An electron in a layer with an electric field and a Robin wall: local-energy bounds

In effective atomic units, H = −½ d²/dz² + 0.02z acts in the 1D continuum region 0 < z < 6, with ψ = 0 at z = 0 and ∂ψ/∂z = −½ψ at z = 6. The electric force is 0.02, towards the left wall. Bound E, the lowest level, from both sides.

Bounds, including intermediate ones, are rounded outwards (lower ones down, upper ones up). Gaps and shortfalls come from the printed numbers.

Since 0.02z ≥ 0, and the lowest level without it is at least 0.08375, E ≥ 0.08375.

Put z = 6x and write ψ = f(x). On 0 < x < 1,
  Hf = [−25f″ + 216x f]/1800.
The boundary conditions are f(0) = 0 and f′(1) = −3f(1). If f > 0 inside, E lies between the extremes of the local energy e = Hf/f (Barta). For e to stay finite, f needs f″(0) = 0.

For f = a₀ + a₁x + a₂x² + a₃x³ that means a₀ = 0, a₂ = 0 and 3a₀ + 4a₁ + 5a₂ + 6a₃ = 0, so f = 3x − 2x³ = x(3 − 2x²). Then e = (25 + 54x − 36x³)/(450 − 300x²), which is least at x = 0 and greatest at x = 1, so 1/18 ≤ E ≤ 43/150.

Degree 4 allows:
  f = x(5 − 8x² + 4x³) = 5x − 8x³ + 4x⁴,
  f′ = 5 − 24x² + 16x³,
  f″ = −48x + 48x²,
  1800·Hf = 1200x − 120x² − 1728x⁴ + 864x⁵,
  e = (50 − 5x − 72x³ + 36x⁴)/(375 − 600x² + 300x³).
Expand both polynomials in x^j(1 − x)^(4 − j):
j | numerator | denominator | ratio
0 | 50 | 375 | 0.1333
1 | 195 | 1500 | 0.1300
2 | 285 | 1650 | 0.1727
3 | 113 | 600 | 0.1883
4 | 9 | 75 | 0.1200
The denominators are positive, so f has no other zero and e is a weighted mean of the ratios. Rows 4 and 3, rounded outwards, prove 0.1200 ≤ E ≤ 0.1884. Subdivision sharpens that to 0.1200 ≤ E ≤ 0.1662, with e least at x = 1.

Degree 9 does better:
  f = x(64 − 119x² + 46x³ + 69x⁴ − 62x⁵ + 10x⁶ + 6x⁷ − 2x⁸) = 64x − 119x³ + 46x⁴ + 69x⁵ − 62x⁶ + 10x⁷ + 6x⁸ − 2x⁹,
  f′ = 64 − 357x² + 184x³ + 345x⁴ − 372x⁵ + 70x⁶ + 48x⁷ − 18x⁸,
  f″ = −714x + 552x² + 1380x³ − 1860x⁴ + 420x⁵ + 336x⁶ − 144x⁷,
  1800·Hf = 17850x + 24x² − 34500x³ + 20796x⁴ − 564x⁵ + 6504x⁶ − 9792x⁷ + 2160x⁸ + 1296x⁹ − 432x¹⁰,
  e = (2975 + 4x − 5750x² + 3466x³ − 94x⁴ + 1084x⁵ − 1632x⁶ + 360x⁷ + 216x⁸ − 72x⁹)/(19200 − 35700x² + 13800x³ + 20700x⁴ − 18600x⁵ + 3000x⁶ + 1800x⁷ − 600x⁸).
Expand both polynomials in x^j(1 − x)^(9 − j):
j | numerator | denominator | ratio
0 | 2975 | 19200 | 0.154948
1 | 26779 | 172800 | 0.154971
2 | 101382 | 655500 | 0.154664
3 | 213228 | 1376700 | 0.154883
4 | 275026 | 1773000 | 0.155119
5 | 226484 | 1461600 | 0.154956
6 | 119958 | 774900 | 0.154804
7 | 39480 | 254700 | 0.155006
8 | 7259 | 46800 | 0.155107
9 | 557 | 3600 | 0.154722
Rows 2 and 4, rounded outwards, prove 0.154663 ≤ E ≤ 0.155120. Subdivision sharpens that to 0.154722 ≤ E ≤ 0.154964, with e least at x = 1.

The next level is Δ ≈ 0.292 higher. Polynomials fitted to flatten e about a numerical solution's energy, checked exactly, give:
degree | lower | upper | gap/Δ | seconds
5 | 0.149 | 0.163 | 0.048 | 0.007
7 | 0.15477 | 0.15507 | 0.0010 | 0.01
9 | 0.154920 | 0.154936 | 5.5e-5 | 0.02
11 | 0.15492769 | 0.15492795 | 8.9e-7 | 0.02

At E ≈ 0.1549 the eigenfunction's series begins x − 1.86x³ + 0.72x⁴ + 1.04x⁵, and f/64 begins x − 1.86x³ + 0.719x⁴ + 1.08x⁵. The printed f of degree 9 has ⟨z⟩ ≈ 3.451, against 3.450 for the eigenfunction (both uncertified). Its bounds are 8.3e-4 Δ apart, while its mean energy is only 5.6e-9 Δ above E (from unrounded values). The comparison bound falls short of the best upper bound by 0.24 Δ (potential's minimum).

The lowest level of H + gz is concave in g, with slope ⟨z⟩. Local-energy bounds put it above 0.158372 at g = 0.001, above 0.151471 at g = −0.001 and below 0.154928 at g = 0. The two chords give 3.444 ≤ ⟨z⟩ ≤ 3.457.